From DQ towards DQG, one inequality at a time: 1,2,3-trioxolane (C₂H₄O₃) with C1–H2 and C2–H3 at 1.3 Å, (4e, 4o)

The model geometry is Cs, with these bond lengths in Å: C1–C2 1.56; C1–O3, C2–O1 1.41; O1–O2, O2–O3 1.41; C1–H1, C2–H4 1.10; C1–H2, C2–H3 1.09. Angles: O3–C1–C2 103°, O2–O3–C1 105°, H1–C1–C2 111°, H2–C1–C2 114°. Dihedrals: H1–C1–C2–O1 −119°, H2–C1–C2–O1 115°, O3–C1–C2–O1 0°, O2–O3–C1–C2 about −27°. From there C1–H2 and C2–H3 are set to 1.3 Å, the pieces moving rigidly. H is the Coulomb Hamiltonian of 4 electrons in the 4 natural orbitals of a ¹A′ CASSCF/6-31G solution, with 18 inner orbitals (11 a′, 7 a″) kept full. This finite model is defined by its integrals in double precision, and its lower bounds say nothing about the continuum.

Orbitals (Cs labels; main atomic weights):
1 (a′): σ(C1–H2, C2–H3); C 2p 50%, H2/H3 1s 41%
2 (a″): σ(C1–H2, C2–H3); H2/H3 1s 48%, C 2p 40%
3 (a′): σ*(C1–H2, C2–H3); H2/H3 1s 58%, C 2p 30%
4 (a″): σ*(C1–H2, C2–H3); H2/H3 1s 52%, C 2p 34%

The determinant Φ with occupations |2200⟩ lies at −302.2420 hartree. E is H's lowest singlet eigenvalue, in millihartree (mEh) from there, and −E will be called the correlation energy. Starting from the DQ lower bound, how much does each short violated inequality of type G buy?

Energy bounds are rounded outwards (lower ones down, upper ones up). The gaps and percentages that follow come from the printed numbers.

⟨H⟩ is linear in the one- and two-electron density matrices (the moments), so its minimum under conditions that every state obeys is a lower bound, here certified in interval arithmetic. The minimizing moments are called the optimum. With annihilators a, occupations n = a†a and their total N, ⟨B†B⟩ ≥ 0 for any linear combination B of monomials aa (D), a†a† (Q) or a†a (G). The moments are spin-invariant, and obey the sum rules ⟨X(N − 4)⟩ = ⟨XS_z⟩ = 0 for X = 1 or a†a.

Full CI (12 ¹A′ functions) gives a state Ψ with the leading weights |2200⟩ 0.964, |1111⟩ 0.017, |2020⟩ 0.0052, |2002⟩ 0.0049, |0220⟩ 0.0047, |0202⟩ 0.0031 and occupations 1.966, 1.962, 0.038, 0.034. Ψ proves E ≤ −46.5622 and is numerically exact, so a lower bound's gap to that is its own slack. DQ gives E ≥ −65.55, a gap of 41% of the correlation energy, and DQG gives E ≥ −46.6009 (0.083%, in 0.07 s). Each step below finds a few monomials that expose a violation in the last optimum, imposes the condition on all their combinations (a small block of its matrix), and minimizes again. Progress is given as a share of the way from DQ to DQG. Moments are uncertified, and those of the DQ optimum include the occupations 1.960, 1.960, 0.040, 0.040.

Step 1. The optimum violates G on orbitals 1, 2 [σ(C1–H2, C2–H3)]. Take B₁ = a†₁↑a₂↓ and B₂ = a†₂↑a₁↓.
rounded mean of | Ψ | DQ
B₁†B₁ = (1−n₁↑)n₂↓ = n₂↓ − n₁↑n₂↓ | 0.008 | −0.004
B₂†B₂ = n₁↓(1−n₂↑) = n₁↓ − n₁↓n₂↑ | 0.010 | −0.004
B₁†B₂ = a†₂↓a₁↑a†₂↑a₁↓ = −a†₂↑a†₂↓a₁↓a₁↑ | −0.009 | −0.013
The last column's −0.004 for B₁ is already impossible, and the cross term makes it worse. For B = B₁ + B₂, ⟨B†B⟩ = −0.004 − 0.004 − 2×0.013 = −0.034, against 0.000 in Ψ. Then E ≥ −62.86, up by 2.69, and 14% of the way.

Step 2. The optimum violates G on orbitals 1, 2 [σ(C1–H2, C2–H3)] and 3, 4 [σ*(C1–H2, C2–H3)]. Take B₁ = a†₃↓a₁↓, B₂ = a†₄↑a₂↑ and B₃ = a†₁↑a₃↑.
rounded mean of | Ψ | after step 1
B₁†B₁ = n₁↓(1−n₃↓) = n₁↓ − n₁↓n₃↓ | 0.974 | 0.976
B₂†B₂ = n₂↑(1−n₄↑) = n₂↑ − n₂↑n₄↑ | 0.974 | 0.976
B₃†B₃ = (1−n₁↑)n₃↑ = n₃↑ − n₁↑n₃↑ | 0.010 | 0.024
B₁†B₂ = a†₁↓a₃↓a†₄↑a₂↑ = −a†₁↓a†₄↑a₃↓a₂↑ | 0.001 | 0.000
B₁†B₃ = a†₁↓a₃↓a†₁↑a₃↑ = a†₁↑a†₁↓a₃↓a₃↑ | −0.068 | −0.153
B₂†B₃ = a†₂↑a₄↑a†₁↑a₃↑ = a†₁↑a†₂↑a₄↑a₃↑ | −0.007 | −0.153
For B = B₁ + B₂ + 5B₃, the last column gives ⟨B†B⟩ = 0.976 + 0.976 + 25×0.024 + 2×0.000 − 10×0.153 − 10×0.153 = −0.508, against 1.450 in Ψ. Then E ≥ −57.83, up by 5.03, and 41% of the way.

Step 3. The optimum violates G on orbitals 1, 2 [σ(C1–H2, C2–H3)] and 3, 4 [σ*(C1–H2, C2–H3)]. Take B₁ = a†₃↑a₁↑, B₂ = a†₃↓a₁↓ and B₃ = a†₂↑a₄↑.
rounded mean of | Ψ | after step 2
B₁†B₁ = n₁↑(1−n₃↑) = n₁↑ − n₁↑n₃↑ | 0.974 | 0.979
B₂†B₂ = n₁↓(1−n₃↓) = n₁↓ − n₁↓n₃↓ | 0.974 | 0.979
B₃†B₃ = (1−n₂↑)n₄↑ = n₄↑ − n₂↑n₄↑ | 0.010 | 0.021
B₁†B₂ = a†₁↑a₃↑a†₃↓a₁↓ = −a†₁↑a†₃↓a₃↑a₁↓ | 0.001 | 0.000
B₁†B₃ = a†₁↑a₃↑a†₂↑a₄↑ = a†₁↑a†₂↑a₄↑a₃↑ | −0.007 | −0.117
B₂†B₃ = a†₁↓a₃↓a†₂↑a₄↑ = a†₁↓a†₂↑a₄↑a₃↓ | −0.069 | −0.136
For B = B₁ + B₂ + 6B₃, the last column gives ⟨B†B⟩ = 0.979 + 0.979 + 36×0.021 + 2×0.000 − 12×0.117 − 12×0.136 = −0.322, against 1.398 in Ψ. Then E ≥ −56.87, up by 0.96, and 46% of the way.

Step 4. The optimum violates G on orbitals 1, 2 [σ(C1–H2, C2–H3)]. Take B₁ = a†₁↑a₁↓ and B₂ = a†₂↑a₂↓.
rounded mean of | Ψ | after step 3
B₁†B₁ = (1−n₁↑)n₁↓ = n₁↓ − n₁↑n₁↓ | 0.009 | 0.002
B₂†B₂ = (1−n₂↑)n₂↓ = n₂↓ − n₂↑n₂↓ | 0.009 | 0.002
B₁†B₂ = a†₁↓a₁↑a†₂↑a₂↓ = a†₁↓a†₂↑a₂↓a₁↑ | −0.009 | −0.008
In the last column the cross term's size exceeds the Cauchy–Schwarz limit √(0.002×0.002) = 0.002. For B = B₁ + B₂, ⟨B†B⟩ = 0.002 + 0.002 − 2×0.008 = −0.012, against 0.000 in Ψ. Then E ≥ −56.10, up by 0.77, and 50% of the way.

Step 5. The optimum violates G on orbitals 1, 2 [σ(C1–H2, C2–H3)] and 3, 4 [σ*(C1–H2, C2–H3)]. Take B₁ = a†₄↓a₂↓, B₂ = a†₁↑a₃↑ and B₃ = a†₂↑a₄↑.
rounded mean of | Ψ | after step 4
B₁†B₁ = n₂↓(1−n₄↓) = n₂↓ − n₂↓n₄↓ | 0.974 | 0.979
B₂†B₂ = (1−n₁↑)n₃↑ = n₃↑ − n₁↑n₃↑ | 0.010 | 0.021
B₃†B₃ = (1−n₂↑)n₄↑ = n₄↑ − n₂↑n₄↑ | 0.010 | 0.021
B₁†B₂ = a†₂↓a₄↓a†₁↑a₃↑ = a†₁↑a†₂↓a₄↓a₃↑ | −0.069 | −0.116
B₁†B₃ = a†₂↓a₄↓a†₂↑a₄↑ = a†₂↑a†₂↓a₄↓a₄↑ | −0.070 | −0.125
B₂†B₃ = a†₃↑a₁↑a†₂↑a₄↑ = −a†₂↑a†₃↑a₄↑a₁↑ | 0.010 | 0.000
For B = B₁ + 4B₂ + 4B₃, the last column gives ⟨B†B⟩ = 0.979 + 16×0.021 + 16×0.021 − 8×0.116 − 8×0.125 + 32×0.000 = −0.277, against 0.502 in Ψ. Then E ≥ −55.71, up by 0.39, and 52% of the way.

Step 6. The optimum violates G on orbitals 1, 2 [σ(C1–H2, C2–H3)] and 3, 4 [σ*(C1–H2, C2–H3)]. Take B₁ = a†₃↓a₁↓, B₂ = a†₄↓a₂↓ and B₃ = a†₂↑a₄↑.
rounded mean of | Ψ | after step 5
B₁†B₁ = n₁↓(1−n₃↓) = n₁↓ − n₁↓n₃↓ | 0.974 | 0.979
B₂†B₂ = n₂↓(1−n₄↓) = n₂↓ − n₂↓n₄↓ | 0.974 | 0.979
B₃†B₃ = (1−n₂↑)n₄↑ = n₄↑ − n₂↑n₄↑ | 0.010 | 0.021
B₁†B₂ = a†₁↓a₃↓a†₄↓a₂↓ = −a†₁↓a†₄↓a₃↓a₂↓ | 0.010 | 0.007
B₁†B₃ = a†₁↓a₃↓a†₂↑a₄↑ = a†₁↓a†₂↑a₄↑a₃↓ | −0.069 | −0.115
B₂†B₃ = a†₂↓a₄↓a†₂↑a₄↑ = a†₂↑a†₂↓a₄↓a₄↑ | −0.070 | −0.118
For B = B₁ + B₂ + 7B₃, the last column gives ⟨B†B⟩ = 0.979 + 0.979 + 49×0.021 + 2×0.007 − 14×0.115 − 14×0.118 = −0.261, against 0.512 in Ψ. Then E ≥ −54.58, up by 1.13, and 58% of the way.

Step 7. The optimum violates G on orbitals 1, 2 [σ(C1–H2, C2–H3)] and 3, 4 [σ*(C1–H2, C2–H3)]. Take B₁ = a†₃↓a₁↓, B₂ = a†₄↓a₂↓ and B₃ = a†₁↑a₃↑.
rounded mean of | Ψ | after step 6
B₁†B₁ = n₁↓(1−n₃↓) = n₁↓ − n₁↓n₃↓ | 0.9742 | 0.9795
B₂†B₂ = n₂↓(1−n₄↓) = n₂↓ − n₂↓n₄↓ | 0.9740 | 0.9788
B₃†B₃ = (1−n₁↑)n₃↑ = n₃↑ − n₁↑n₃↑ | 0.0098 | 0.0205
B₁†B₂ = a†₁↓a₃↓a†₄↓a₂↓ = −a†₁↓a†₄↓a₃↓a₂↓ | 0.0096 | 0.0018
B₁†B₃ = a†₁↓a₃↓a†₁↑a₃↑ = a†₁↑a†₁↓a₃↓a₃↑ | −0.0682 | −0.1005
B₂†B₃ = a†₂↓a₄↓a†₁↑a₃↑ = a†₁↑a†₂↓a₄↓a₃↑ | −0.0693 | −0.1129
For B = B₁ + B₂ + 8B₃, the last column gives ⟨B†B⟩ = 0.9795 + 0.9788 + 64×0.0205 + 2×0.0018 − 16×0.1005 − 16×0.1129 = −0.1405, against 0.3946 in Ψ. Then E ≥ −54.39, up by 0.19, and 59% of the way.

Step 8. The optimum violates G on orbitals 1, 2 [σ(C1–H2, C2–H3)] and 3, 4 [σ*(C1–H2, C2–H3)]. Take B₁ = a†₃↑a₄↑, B₂ = a†₄↓a₃↓ and B₃ = a†₁↑a₂↑.
rounded mean of | Ψ | after step 7
B₁†B₁ = (1−n₃↑)n₄↑ = n₄↑ − n₃↑n₄↑ | 0.01663 | 0.00183
B₂†B₂ = n₃↓(1−n₄↓) = n₃↓ − n₃↓n₄↓ | 0.01848 | 0.00160
B₃†B₃ = (1−n₁↑)n₂↑ = n₂↑ − n₁↑n₂↑ | 0.01641 | 0.00160
B₁†B₂ = a†₄↑a₃↑a†₄↓a₃↓ = a†₄↑a†₄↓a₃↓a₃↑ | 0.00880 | 0.00172
B₁†B₃ = a†₄↑a₃↑a†₁↑a₂↑ = a†₁↑a†₄↑a₃↑a₂↑ | −0.00956 | −0.00166
B₂†B₃ = a†₃↓a₄↓a†₁↑a₂↑ = a†₁↑a†₃↓a₄↓a₂↑ | −0.00882 | 0.00003
For B = B₁ − B₂ + B₃, the last column gives ⟨B†B⟩ = 0.00183 + 0.00160 + 0.00160 − 2×0.00172 − 2×0.00166 − 2×0.00003 = −0.00179, against 0.03244 in Ψ. Then E ≥ −54.32, up by 0.07, and 59% of the way.

Step 9. The optimum violates G on orbitals 2 [σ(C1–H2, C2–H3)] and 3 [σ*(C1–H2, C2–H3)]. Take B₁ = a†₂↑a₂↓ and B₂ = a†₃↑a₃↓.
rounded mean of | Ψ | after step 8
B₁†B₁ = (1−n₂↑)n₂↓ = n₂↓ − n₂↑n₂↓ | 0.008719 | 0.000026
B₂†B₂ = (1−n₃↑)n₃↓ = n₃↓ − n₃↑n₃↓ | 0.008719 | 0.000010
B₁†B₂ = a†₂↓a₂↑a†₃↑a₃↓ = a†₂↓a†₃↑a₃↓a₂↑ | 0.000880 | 0.000050
In the last column the cross term's size exceeds the Cauchy–Schwarz limit √(0.000026×0.000010) = 0.000016. For B = B₁ − B₂, ⟨B†B⟩ = 0.000026 + 0.000010 − 2×0.000050 = −0.000064, against 0.015678 in Ψ. Then E ≥ −54.32, with no visible gain.

Step 10. The optimum violates G on orbitals 1, 2 [σ(C1–H2, C2–H3)] and 3, 4 [σ*(C1–H2, C2–H3)]. Take B₁ = a†₄↑a₂↑, B₂ = a†₄↓a₂↓ and B₃ = a†₁↑a₃↑.
rounded mean of | Ψ | after step 9
B₁†B₁ = n₂↑(1−n₄↑) = n₂↑ − n₂↑n₄↑ | 0.973974 | 0.979189
B₂†B₂ = n₂↓(1−n₄↓) = n₂↓ − n₂↓n₄↓ | 0.973974 | 0.979189
B₃†B₃ = (1−n₁↑)n₃↑ = n₃↑ − n₁↑n₃↑ | 0.009825 | 0.020784
B₁†B₂ = a†₂↑a₄↑a†₄↓a₂↓ = −a†₂↑a†₄↓a₄↑a₂↓ | 0.000981 | 0.000059
B₁†B₃ = a†₂↑a₄↑a†₁↑a₃↑ = a†₁↑a†₂↑a₄↑a₃↑ | −0.007071 | −0.085893
B₂†B₃ = a†₂↓a₄↓a†₁↑a₃↑ = a†₁↑a†₂↓a₄↓a₃↑ | −0.069269 | −0.114024
For B = 3B₁ + 4B₂ + 34B₃, the last column gives ⟨B†B⟩ = 9×0.979189 + 16×0.979189 + 1156×0.020784 + 24×0.000059 − 204×0.085893 − 272×0.114024 = −0.029255, against 15.446942 in Ψ. Then E ≥ −54.32, with no visible gain.

Some later steps, taken in the same way:
step | type | the block's lowest eigenvalue | E ≥ | of the way | gap over −E
14 | G | −0.000004 | −54.32 | 59% | 17%

At step 10, withdrawing the block of step 1, 2, 3, 4, 5, 6, 7, 8, 9 or 10 would cost 0.04, under 0.01, 0.01, 0.01, under 0.01, 0.14, 0.17, 0.06, under 0.01 or under 0.01 mEh. After step 14 the search finds nothing more to add. After step 14, the whole matrix still has an eigenvalue of −0.058 in G.